A moment hierarchy for spins 5/2 on a ring of 20

All 20 sites have spin s = 5/2. H = Σ J Sᵢ·Sⱼ over 20 bonds:
J = 1 on the path 1–2–…–20, 1–20
It has 3.7×10¹⁵ states and 40 site symmetries. Enclose its ground-state energy E₀.

Bounds are rounded outwards (lower ones down, upper ones up). Gaps and percentages come from the printed bounds.

Luttinger–Tisza. The matrix J has det(x − J) = x²(x + 2)(x − 2)(x² + x − 1)²(x² − x − 1)²(x⁴ − 5x² + 5)². Its lowest eigenvalue is −2, so J + μ ⪰ 0 for μ = 2. Then H + ½Σ μSᵢ² is a sum of squares, and E₀ ≥ −½Σ μ s(s+1) = −½(20×2×8.75) ≥ −175.00. With s² instead, unentangled states have ⟨H⟩ ≥ −125.00.

Or split H into solvable pieces and their symmetry images, and add up the minima. S(A) sums the spins on the sites A:
  0.5 S₁·S(2,20) ≥ −0.5×(5/2)×(5 + 1) = −7.5 [20 images]
Pairs in several pieces get their full J: 2×0.5 = 1 on 1–2 (and pairs equivalent by symmetry). So E₀ ≥ −20×7.5 = −150. Luttinger–Tisza's optimum would make 0.5 S₁·S(2,20) ≈ −8.7, below its minimum.

Matrix-product states of spin 0 keeping 10, 30, 100 and 300 multiplets (34 s) certify E₀ ≤ −143.49, −144.03, −144.06 and −144.06. From below, minimize ⟨H⟩ over moments that obey ⟨O†O⟩ ≥ 0 for O in a growing span of operators, and two commutator conditions that any ground state meets. Quadratics are Sᵢ·Sⱼ, Sᵢ×Sⱼ and the symmetric traceless tensors SᵢᵃSⱼᵇ (also with i = j). Gaps are relative to the best trial energy, −144.06:
  the identity and the 20 spins, which is Luttinger–Tisza with the best μ (10 moments, <0.1 s): E₀ ≥ −175.00, gap 21%
  + quadratics on the 20 bonds (57 moments, 0.1 s): E₀ ≥ −145.48, gap 0.99%
  + quadratics on 40 pairs within distance 2 (116 moments, 0.2 s): E₀ ≥ −145.24, gap 0.82%
  + quadratics on all 190 pairs (540 moments, 2 s): E₀ ≥ −144.62, gap 0.39%
  + ⟨[H, Sᵢ·Sⱼ×Sₖ]⟩ = 0 (540 moments, 2 s): E₀ ≥ −144.57, gap 0.35%
  + ⟨[O†, [H, O]]⟩ ≥ 0 (540 moments, 4 s): E₀ ≥ −144.44, gap 0.26%
  + Sᵢ(Sⱼ·Sₖ) and Sᵢ·Sⱼ×Sₖ on connected sites (713 moments, 4 s): E₀ ≥ −144.17, gap 0.076%
So −7.209 ≤ E₀/20 ≤ −7.203. Entanglement gains at least −125 + 144.06 = 19.06, and the enclosure's width, 0.11, is 0.58% of that.

The quadratics gain 30.38 in reaching −144.62. That bound falls to −146.33 (6% of the gain lost) without Sᵢ·Sⱼ, falls to −164.81 (66% of the gain lost) without Sᵢ×Sⱼ and barely changes without the tensors.

Uncertified mean ⟨Sᵢ·Sⱼ⟩ in the last relaxation (trial state in brackets):
  distance 1: −7.21 (−7.20) on 20 pairs like 1–2
  distance 2: 5.60 (5.62) on 20 pairs like 1–3
  distance 3: −5.13 (−5.16) on 20 pairs like 1–4
  distance 4: 4.68 (4.72) on 20 pairs like 1–5
  distance 5: −4.45 (−4.50) on 20 pairs like 1–6
  distance 6: 4.23 (4.29) on 20 pairs like 1–7
  distance 7: −4.12 (−4.19) on 20 pairs like 1–8
  distance 8: 4.01 (4.08) on 20 pairs like 1–9
  distance 9: −3.97 (−4.05) on 20 pairs like 1–10
  distance 10: 3.94 (4.02) on 10 pairs like 1–11
The pieces' gap of 4.1% arises as the trial state's unrounded correlations give 0.5 S₁·S(2,20) ≈ −7.20 against −7.5.

With ⟨H⟩ at most the trial energy, quadratics and commutators certify that in any ground state ⟨Sᵢ·Sⱼ⟩, averaged over the 20 pairs like 1–3, is in [5.45, 5.7], out of [−8.75, 6.25]. Likewise S(S+1) ≤ 3.8, so the total spin is at most 1. As no loop is frustrated, Lieb–Mattis does better, and gives exactly 0.